Orientation of FZnCl in 400 kV/cm and 60 GW/cm²

Treat FZnCl as a rigid linear rotor with B = 2.566 GHz. A static field of 400 kV/cm acts on its dipole of 0.64 D, and a nonresonant laser of 60 GW/cm², polarized along that field, acts on its polarizability anisotropy of 2.9 Å³ (B3LYP/def2-TZVPPD). The coupling is 0.5034 GHz per D·kV/cm and 0.3163 GHz per Å³·GW/cm². In units of B, rounded, with constants dropped and nuclear spin ignored,

H = J² − 50.2 cos θ − 21.4 cos²θ,

where θ is the angle between axis and field. The angular momentum J has projection M = 2 on the field. Bound the lowest energy E in this sector, and its ⟨cos θ⟩. All claims are about this model, not about experiment.

Bounds, including derived ones and the tabulated min U and max U, are rounded outwards (lower ones down, upper ones up). Slacks come from the printed numbers.

Put c = cos θ and write the state's θ dependence as (1 − c²)f(c). Then H takes f to −(1 − c²)f″ + 6cf′ + (6 − 50.2c − 21.4c²)f. Dropping the derivatives gives E ≥ −65.60, from c = 1. The field-free state f = 1 has ⟨c⟩ = 0 and ⟨c²⟩ = 1/7, so E ≤ 2.95.

For f = exp(∫W dc) the local energy is

U = 6 − 50.2c − 21.4c² + 6cW − (1 − c²)(W′ + W²),

and Barta's inequalities put E between its least and greatest values on [−1, 1]. The least is concave in W, so finding a good polynomial W is a convex problem.

W = 5.65 gives U = −25.9225 − 16.3c + 10.5225c², with minimum −32.235 at c = 0.77.

W = 6.0177 − 0.4287c gives U ≈ −29.78401 − 8.93422c + 11.62803c² − 5.15958c³ + 0.18378c⁴, with minima −32.0659 at c = 0.7 and −32.0660 at c = 1.

W = 6.18785 − 0.81418c + 0.2211c² gives U ≈ −31.475308 − 3.439053c + 7.791071c² − 7.947217c³ + 3.350271c⁴ − 0.36003c⁵ + 0.048885c⁶, with minima −32.04240 at c = 0.55 and −32.04249 at c = 0.85.

In the table, Ritz's upper bound uses a polynomial f of one degree more than W. Degree 25 gives E ≤ −32.04048122, which is 35.0 below the field-free state's energy. Slack is the distance from min U up to that bound, relative to 35.0. The moments are those of the dual optimum, an uncertified distribution on the lowest points of U.

degree of W | min U | slack | max U | Ritz | ⟨c⟩ | ⟨c²⟩ | time
0 | −32.24 | 0.57% | 1 | −15 | 0.769 | 0.592 | 30 ms
1 | −32.066 | 0.073% | −3 | −24.7 | 0.764 | 0.599 | 60 ms
2 | −32.0425 | 0.0058% | −8 | −29.3 | 0.763 | 0.600 | 80 ms
3 | −32.04084 | 0.0010% | −11 | −31.26 | 0.763 | 0.600 | 100 ms
5 | −32.0404909 | 2.8×10⁻⁵% | −17 | −32.012 | 0.763 | 0.600 | 200 ms

The state of degree 25 has ⟨c⟩ = 0.763 and ⟨c²⟩ = 0.600. Altogether −32.0404909 ≤ E ≤ −32.04048122, or about −82.22 GHz for FZnCl. Barta's lower bound is closer than Ritz's upper one in every row. The constant W = 50.2/6 would make U flat, and the bound exact, if the cos²θ coupling were W² ≈ 70.0 in place of 21.4.

E is concave in the coupling x = 50.2 of cos θ, with slope −⟨cos θ⟩. Lower bounds on either side (each from its own W), with the Ritz bound at x (rounded up), therefore enclose the slope. W of degree 0 gives E ≥ −24.62 at x = 40.2 and E ≥ −40 at 60.2, so (−24.62 + 32.04)/10 ≤ ⟨cos θ⟩ ≤ (−32.04 + 40)/10, or 0.742 ≤ ⟨cos θ⟩ ≤ 0.796. W of degree 1 gives E ≥ −29.782 at x = 47.2 and E ≥ −34.366 at 53.2, so (−29.782 + 32.04)/3 ≤ ⟨cos θ⟩ ≤ (−32.04 + 34.366)/3, or 0.752 ≤ ⟨cos θ⟩ ≤ 0.776. W of degree 5 gives E ≥ −31.964169 at x = 50.1 and E ≥ −32.11683 at 50.3, so (−31.964169 + 32.040481)/0.1 ≤ ⟨cos θ⟩ ≤ (−32.040481 + 32.11683)/0.1, or 0.76312 ≤ ⟨cos θ⟩ ≤ 0.76349. The mean dipole of FZnCl along the field is between 0.48839 and 0.48864 D.

Gaps and ratios use the printed bounds unless stated. Intermediate decimals and uncertified values are each rounded from full precision. The final lower bound is the table's at degree 5.